Testing nine moments of three qubits

X, Y, Z are Pauli matrices. Does any state have these means?
  (a) ⟨X₂⟩ = 0.4, ⟨X₃⟩ = 0.8, ⟨Z₁⟩ = −0.4, ⟨X₁Z₂⟩ = −0.8, ⟨X₂X₃⟩ = 0.4, ⟨Y₁Y₂⟩ = 0.8, ⟨Z₁X₂⟩ = −0.8, ⟨X₁Z₂X₃⟩ = −0.7, ⟨Z₁X₂X₃⟩ = −1
  (b) ⟨X₂⟩ = 0.1, ⟨X₃⟩ = 0.5, ⟨Z₁⟩ = −0.8, ⟨X₁Z₂⟩ = 0.1, ⟨X₂X₃⟩ = 0.4, ⟨Y₁Y₂⟩ = −0.5, ⟨Z₁X₂⟩ = −0.1, ⟨X₁Z₂X₃⟩ = 0.1, ⟨Z₁X₂X₃⟩ = −0.4
  (c) ⟨X₂⟩ = 0.5, ⟨X₃⟩ = −0.1, ⟨Z₁⟩ = −0.4, ⟨X₁Z₂⟩ = 0.3, ⟨X₂X₃⟩ = 0.4, ⟨Y₁Y₂⟩ = 0.1, ⟨Z₁X₂⟩ = −0.1, ⟨X₁Z₂X₃⟩ = 0.7, ⟨Z₁X₂X₃⟩ = −0.2
  (d) ⟨X₂⟩ = 0.8, ⟨X₃⟩ = 0.4, ⟨Z₁⟩ = −0.8, ⟨X₁Z₂⟩ = 0, ⟨X₂X₃⟩ = 0.4, ⟨Y₁Y₂⟩ = 0.2, ⟨Z₁X₂⟩ = −0.8, ⟨X₁Z₂X₃⟩ = −0.4, ⟨Z₁X₂X₃⟩ = −0.4

(a) For A = x₁·X₁ + x₂·Z₂ + x₃·iY₂ + x₄·iZ₁Y₂ + x₅·Z₂X₃ with real x, every state has ⟨A†A⟩ = xᵀMx ≥ 0. Here Mᵢⱼ is the real part of ⟨Oᵢ†Oⱼ⟩, for the operators O in A:
  M₁₁ = 1; M₁₂ = ⟨X₁Z₂⟩; M₁₃ = 0; M₁₄ = ⟨Y₁Y₂⟩; M₁₅ = ⟨X₁Z₂X₃⟩
  M₂₂ = 1; M₂₃ = ⟨X₂⟩; M₂₄ = ⟨Z₁X₂⟩; M₂₅ = ⟨X₃⟩
  M₃₃ = 1; M₃₄ = ⟨Z₁⟩; M₃₅ = ⟨X₂X₃⟩
  M₄₄ = 1; M₄₅ = ⟨Z₁X₂X₃⟩
  M₅₅ = 1
With the given numbers, M = [[1, −0.8, 0, 0.8, −0.7], [−0.8, 1, 0.4, −0.8, 0.8], [0, 0.4, 1, −0.4, 0.4], [0.8, −0.8, −0.4, 1, −1], [−0.7, 0.8, 0.4, −1, 1]]. No principal 2 × 2 minor is negative. Completing squares,
  10xᵀMx = (2/5)(2x₂ + 5x₃ − 2x₄ + 2x₅)² + (1/10)(10x₁ − 8x₂ + 8x₄ − 7x₅)² + (2/25)(5x₂ + 2x₅)² + (2/25)(5x₄ − 7x₅)² − (37/50)x₅².

The squared forms are independent, so a negative coefficient makes xᵀMx negative for some x, and no state has these means. For example, A = 2X₁ + Z₂ − iY₂ − 4iZ₁Y₂ − 3Z₂X₃ demands 31 + 4⟨X₁Z₂⟩ − 16⟨Y₁Y₂⟩ − 12⟨X₁Z₂X₃⟩ − 2⟨X₂⟩ − 8⟨Z₁X₂⟩ − 6⟨X₃⟩ + 8⟨Z₁⟩ + 6⟨X₂X₃⟩ + 24⟨Z₁X₂X₃⟩ ≥ 0, but 31 + 4·(−0.8) − 16·0.8 − 12·(−0.7) − 2·0.4 − 8·(−0.8) − 6·0.8 + 8·(−0.4) + 6·0.4 + 24·(−1) = −0.6.

(b) With the given numbers, M = [[1, 0.1, 0, −0.5, 0.1], [0.1, 1, 0.1, −0.1, 0.5], [0, 0.1, 1, −0.8, 0.4], [−0.5, −0.1, −0.8, 1, −0.4], [0.1, 0.5, 0.4, −0.4, 1]]. Completing squares,
  10xᵀMx = (1/10)(10x₁ + x₂ − 5x₄ + x₅)² + (1/10)(x₂ + 10x₃ − 8x₄ + 4x₅)² + (1/110)(3x₂ + 11x₄ − 3x₅)² + (4/6215)(63x₂ + 113x₅)² + (1619/226)x₂².

No square has a negative coefficient, which proves nothing by itself. But the means are those of |↑↑↑⟩ + |↑↑↓⟩ + |↓↑↑⟩ + |↓↓↑⟩ + 4|↓↓↓⟩ (with Z = 1 on ↑), of squared norm 20.

(c) With the given numbers, M = [[1, 0.3, 0, 0.1, 0.7], [0.3, 1, 0.5, −0.1, −0.1], [0, 0.5, 1, −0.4, 0.4], [0.1, −0.1, −0.4, 1, −0.2], [0.7, −0.1, 0.4, −0.2, 1]]. Completing squares,
  10xᵀMx = (1/10)(10x₁ + 3x₂ + x₄ + 7x₅)² + (1/10)(5x₂ + 10x₃ − 4x₄ + 4x₅)² + (1/350)(−51x₂ − 11x₄ + 35x₅)² + (1/60900)(−79x₂ + 696x₄)² − (325/348)x₂².

No state has these means: A = 3X₁ − 2Z₂ + 2iY₂ − 3Z₂X₃ demands 26 − 12⟨X₁Z₂⟩ − 18⟨X₁Z₂X₃⟩ − 8⟨X₂⟩ + 12⟨X₃⟩ − 12⟨X₂X₃⟩ ≥ 0, but 26 − 12·0.3 − 18·0.7 − 8·0.5 + 12·(−0.1) − 12·0.4 = −0.2.

(d) With the given numbers, M = [[1, 0, 0, 0.2, −0.4], [0, 1, 0.8, −0.8, 0.4], [0, 0.8, 1, −0.8, 0.4], [0.2, −0.8, −0.8, 1, −0.4], [−0.4, 0.4, 0.4, −0.4, 1]]. Completing squares,
  5xᵀMx = (1/5)(5x₁ + x₄ − 2x₅)² + (1/5)(5x₂ + 4x₃ − 4x₄ + 2x₅)² + (2/5)(−x₃ + 2x₄)² + (1/35)(7x₃ + 2x₅)² + (23/7)x₅².

The means pass, and are those of |↑↓↑⟩ + |↓↑↑⟩ + 2|↓↑↓⟩ + 2|↓↓↓⟩, of squared norm 10.